Adding strictly correlated electrons to 7 sites of a diamond lattice

A finite lattice model has any number of electrons, at most one per site. With coordinates in units of 1/√3, the sites are A (2,0,0), B (3,1,1), C (2,2,2), D (1,1,3), E (2,0,4), F (0,2,4), G (1,3,5). The Coulomb pair energy 36/r is rounded to w = 36, 22, 19, 16, 14, 13, 11 at squared distances r² = 1, 8/3, 11/3, 16/3, 19/3, 8, 35/3. For 0 ≤ x ≤ 0.7 the mean occupations are ρ = A x, B 0.3, C 0.7, D 0.9, E 0.4, F 0.3 + x, G 0.1 + x. A plan is a mixture of configurations (lists of occupied sites) with these means, and V(x) is the least mean repulsion of any plan.

The pair energies are
   B  C  D  E  F  G
A 36 22 19 16 13 11
B    36 22 19 14 13
C       36 22 22 19
D          36 36 22
E             22 19
F                36

Lower bounds. For a potential u on the sites, let c be the least of repulsion minus summed u over the 128 configurations. Averaging over a plan gives V(x) ≥ c + Σ u_i ρ_i(x), a line of slope u_A + u_F + u_G. Each u below is optimal at the stated x, and a configuration that attains c is in brackets.
1. At x = 0, u = (41, 46, 66, 84, 58, 56, 41) has c = 77 − 191 = −114 (ACD) and Σuρ = 179.7 + 138x, so V ≥ 65.7 + 138x.
2. At x = 0.7, u = (68, 77, 102, 130, 96, 110, 90) has c = 222 − 486 = −264 (ACDEG) and Σuρ = 291.9 + 268x, so V ≥ 27.9 + 268x.
3. Lines 1 and 2 cross at x ≈ 0.29, where u = (53, 61, 83, 107, 77, 77, 59) has c = 129 − 302 = −173 (ACDG) and Σuρ = 232.5 + 189x, so V ≥ 59.5 + 189x.
4. Lines 1 and 3 cross at x ≈ 0.12, where u = (51, 55, 77, 96, 68, 68, 51) has c = 77 − 224 = −147 (ACD) and Σuρ = 209.5 + 170x, so V ≥ 62.5 + 170x.
5. Lines 2 and 3 cross at x = 0.4, where u = (54, 61, 85, 110, 79, 92, 73) has c = 148 − 341 = −193 (ACDF) and Σuρ = 243.3 + 219x, so V ≥ 50.3 + 219x.
6. Lines 3 and 4 cross at x ≈ 0.16, where u = (52, 60, 82, 105, 76, 76, 59) has c = 129 − 298 = −169 (ACDG) and Σuρ = 229 + 187x, so V ≥ 60 + 187x.
7. Lines 3 and 5 cross at x ≈ 0.31, where u = (53, 61, 84, 108, 78, 90, 72) has c = 129 − 317 = −188 (ACDG) and Σuρ = 239.7 + 215x, so V ≥ 51.7 + 215x.
8. Lines 2 and 5 cross at x ≈ 0.46, where u = (66, 73, 97, 122, 91, 104, 85) has c = 148 − 389 = −241 (ACDF) and Σuρ = 275.7 + 255x, so V ≥ 34.7 + 255x.
9. Lines 4 and 6 cross at x ≈ 0.15, where u = (52, 56, 78, 98, 69, 69, 52) has c = 129 − 280 = −151 (ACDG) and Σuρ = 213.1 + 173x, so V ≥ 62.1 + 173x.
10. Lines 2 and 8 cross at x ≈ 0.52, where u = (68, 75, 100, 128, 94, 108, 88) has c = 222 − 478 = −256 (ACDEG) and Σuρ = 286.5 + 264x, so V ≥ 30.5 + 264x.

Upper bounds. At both ends, and wherever the highest line changes, a plan attains it:
x = 0: 0.3 CD + 0.3 CDE + 0.2 BDF + 0.1 BDG + 0.1 CEF costs 0.3·36 + 0.3·94 + 0.2·72 + 0.1·57 + 0.1·66 = 65.7.
Lines 1 and 4, x = 3.2/32 = 0.1: 0.3 BDF + 0.3 CDE + 0.2 CDG + 0.1 ACD + 0.1 CEF costs 0.3·72 + 0.3·94 + 0.2·77 + 0.1·77 + 0.1·66 = 79.5.
Lines 4 and 9, x = 0.4/3 = 2/15: 0.3 BDF + 0.3 CDE + 7/30 CDG + 0.1 ACEF + 1/30 ACD + 1/30 CDF costs 0.3·72 + 0.3·94 + (7/30)·77 + 0.1·117 + (1/30)·77 + (1/30)·94 = 511/6.
Lines 9 and 6, x = 2.1/14 = 0.15: 0.3 BDF + 0.3 CDE + 0.2 CDG + 0.1 ACEF + 0.05 ACDG + 0.05 CDF costs 0.3·72 + 0.3·94 + 0.2·77 + 0.1·117 + 0.05·129 + 0.05·94 = 88.05.
Lines 6 and 3, x = 0.5/2 = 0.25: 0.35 CDF + 0.2 BDEG + 0.15 ACDG + 0.1 ACEF + 0.1 BDF + 0.1 CDE costs 0.35·94 + 0.2·131 + 0.15·129 + 0.1·117 + 0.1·72 + 0.1·94 = 106.75.
Lines 3 and 7, x = 7.8/26 = 0.3: 0.4 CDF + 0.2 ACDG + 0.2 BDEG + 0.1 ACEF + 0.1 BDEF costs 0.4·94 + 0.2·129 + 0.2·131 + 0.1·117 + 0.1·149 = 116.2.
Lines 7 and 5, x = 1.4/4 = 0.35: 0.25 ACDG + 0.25 CDF + 0.2 BDEF + 0.1 ACEF + 0.1 BDFG + 0.1 CDEG costs 0.25·129 + 0.25·94 + 0.2·149 + 0.1·117 + 0.1·143 + 0.1·154 = 126.95.
Lines 5 and 8, x = 15.6/36 = 13/30: 1/3 ACDF + 4/15 BDFG + 4/15 CDEG + 0.1 ACEF + 1/30 BDEF costs (1/3)·148 + (4/15)·143 + (4/15)·154 + 0.1·117 + (1/30)·149 = 145.2.
Lines 8 and 10, x = 4.2/9 = 7/15: 11/30 ACDF + 7/30 BDFG + 7/30 CDEG + 0.1 ACEFG + 1/15 BDEF costs (11/30)·148 + (7/30)·143 + (7/30)·154 + 0.1·202 + (1/15)·149 = 153.7.
Lines 10 and 2, x = 2.6/4 = 0.65: 0.55 ACDFG + 0.25 BDEF + 0.1 ACEFG + 0.05 BDFG + 0.05 CDEG costs 0.55·236 + 0.25·149 + 0.1·202 + 0.05·143 + 0.05·154 = 202.1.
x = 0.7: 0.6 ACDFG + 0.2 BDEF + 0.1 ACEFG + 0.1 BDEFG costs 0.6·236 + 0.2·149 + 0.1·202 + 0.1·239 = 215.5.
Mixing neighbouring plans attains it in between, so V is exact throughout. Its greatest sag below its end-to-end chord is 13.7, and relative to that the largest gap was 63% with 2 lines, 20% with 3 or 4, 6.3% with 5 to 7 and 3.7% with 8 or 9.

At a kink two potentials are optimal, so their difference stops a combination of counts n from fluctuating:
x | slope | in every optimal plan
0.1 | 138 → 170 | 12n(DF) + 11n(C) + 10n(AEG) + 9n(B) = 33, and also n(CDF) = 2
2/15 | 170 → 173 | 2n(D) + n(ABCEFG) = 4
0.15 | 173 → 187 | 7n(DEFG) + 4n(BC) = 18
0.25 | 187 → 189 | 2n(D) + n(ABCEF) = 4
0.3 | 189 → 215 | 13n(FG) + n(CDE) = 15
0.35 | 215 → 219 | 2n(DF) + n(ACEG) = 5
13/30 | 219 → 255 | n(ABCDEFG) = 4
7/15 | 255 → 264 | 6n(D) + 4n(F) + 3n(CEG) + 2n(AB) = 15
0.65 | 264 → 268 | n(BCDEFG) = 4
For any bias b between 219 and 255, V(x) − bx is least at x = 13/30. Of the slope's overall rise of 130, the kinks where the total number is sharp carry 32 at x = 0.1 (three electrons) and 36 at x = 13/30 (four electrons).